Ground state of 18 particles with the inverse-cube repulsion 1/r³ on a ring torus

18 identical classical particles lie on the torus (ρ − 1.5)² + z² = 1 (ρ is the distance from the z axis). Each of the 153 pairs adds v = 1/r³, with r the straight-line distance. Enclose the lowest energy E₀ over all configurations.

Bounds are rounded outwards (lower ones down, upper ones up). Gaps come from the printed bounds.

The tangent in r² at r = 3.64 gives v ≥ 0.051836 − 0.0023474r² (rounded outwards). All points lie in a ball of squared radius 6.25, so Σ_pairs r² ≤ 2025, and E₀ ≥ 3.17. A regular 18-gon at ρ = 2.5 has the distances 0.868, 1.71, 2.5, 3.214, 3.83, 4.33, 4.698, 4.924, 5. Unrounded, they give v = 1.53, 0.200, 0.0640, 0.0301, 0.0178, 0.0123, 0.00964, 0.00838, 0.00800, so E₀ ≤ 33.8.

The best of 600 numerical descents (point group D3h), with its particles grouped by place on the meridian, and with distances and energies from the unrounded positions:
particles | ρ | z | azimuths φ (°) | nearest r | Σv within
3 | 1.423 | 0.997 | 22 142 262 | 1.636 | 0.2002
3 | 2.096 | 0.803 | 82 202 322 | 1.607 | 0.0627
6 | 2.5 | 0 | 0 44 120 164 240 284 | 1.636 | 0.6515
3 | 2.096 | −0.803 | 82 202 322 | 1.607 | 0.0627
3 | 1.423 | −0.997 | 22 142 262 | 1.636 | 0.2002
Pairs between rows add 0.9960 (1 with 2), 1.6570 (1 with 3), 0.3964 (1 with 4), 0.5665 (1 with 5), 1.4020 (2 with 3), 0.8193 (2 with 4), 0.3964 (2 with 5), 1.4020 (3 with 4), 1.6570 (3 with 5), 0.9960 (4 with 5). The total, verified and rounded up, gives E₀ ≤ 11.466.

Let K(x, x′) = Σ_m K_m(s, s′) cos m(φ − φ′), s being the place on the meridian. If each K_m is a positive semidefinite form in a few functions of s, then Σ_ij K, with i = j included, is a sum of squares. Subtracting it and sharing the one-body terms among the pairs gives E₀ ≥ 153 min [v − 2K(x, x′) + W(x) + W(x′)] with W = −K(x, x)/17. With functions adapted to the trial configuration above, a semidefinite program picks K at sampled positions, and the minimum is then bounded rigorously on small cells that cover all positions. Its dual, the relaxed optimum, is a pair distribution that no configuration need have. The table gives its (uncertified) particle count and mean z in zones cut midway between the rows above, omitting zones with under 0.01 and merging neighbours whose means nearly coincide. Gaps are relative to 18a|v′(a)| = 12.2, with a = 1.64 the median nearest distance.
functions for m = 0, 1, … | relaxed optimum | lower bound | gap | seconds
4 2 1 1 | 3.8 at 0.91, 10.26 at 0.02, 3.94 at −0.94 | 7.95 | 29% | 5.5
6 3 2 2 1 | 2.71 at 0.99, 2.26 at 0.79, 7.62 at 0.03, 2.04 at −0.72, 3.37 at −0.99 | 9.60 | 15% | 8.1
8 5 4 3 3 2 1 | 2.52 at 0.96, 2.95 at 0.9, 6.97 at 0.01, 2.57 at −0.88, 2.99 at −0.97 | 11.188 | 2.3% | 9.5
10 9 7 6 5 4 3 2 1 1 | 4.21 at 0.99, 1.11 at 0.64, 7.19 at 0.01, 1.28 at −0.61, 4.21 at −0.99 | 11.423 | 0.35% | 16
13 11 11 9 8 7 6 5 4 4 3 2 1 1 | 4.11 at 1, 1.1 at 0.63, 7.63 at ≈0, 1.03 at −0.64, 4.13 at −1 | 11.444 | 0.18% | 37

A harmonic costs nothing on a thin ring where its own sum vanishes. On the trial's largest row, the unrounded angles give Σ_ij cos m(φ − φ′) = 0, 0, 5.78, 0, 0, 16.59, 0, 0, 32.13, 0, 0, 0.22, 0 for m = 1 to 13. Of the best kernel's gap of 0.022 (with shares from unrounded values), 10% is the trial's Σ_ij K, led by m = 3 (5%) and m = 6 (4%). Passing from sampled positions to whole cells loses 48%, and the rest is pairs above the minimum.

In all, 11.444 ≤ E₀ ≤ 11.466, a gap of 0.18% against the tangent's 68%.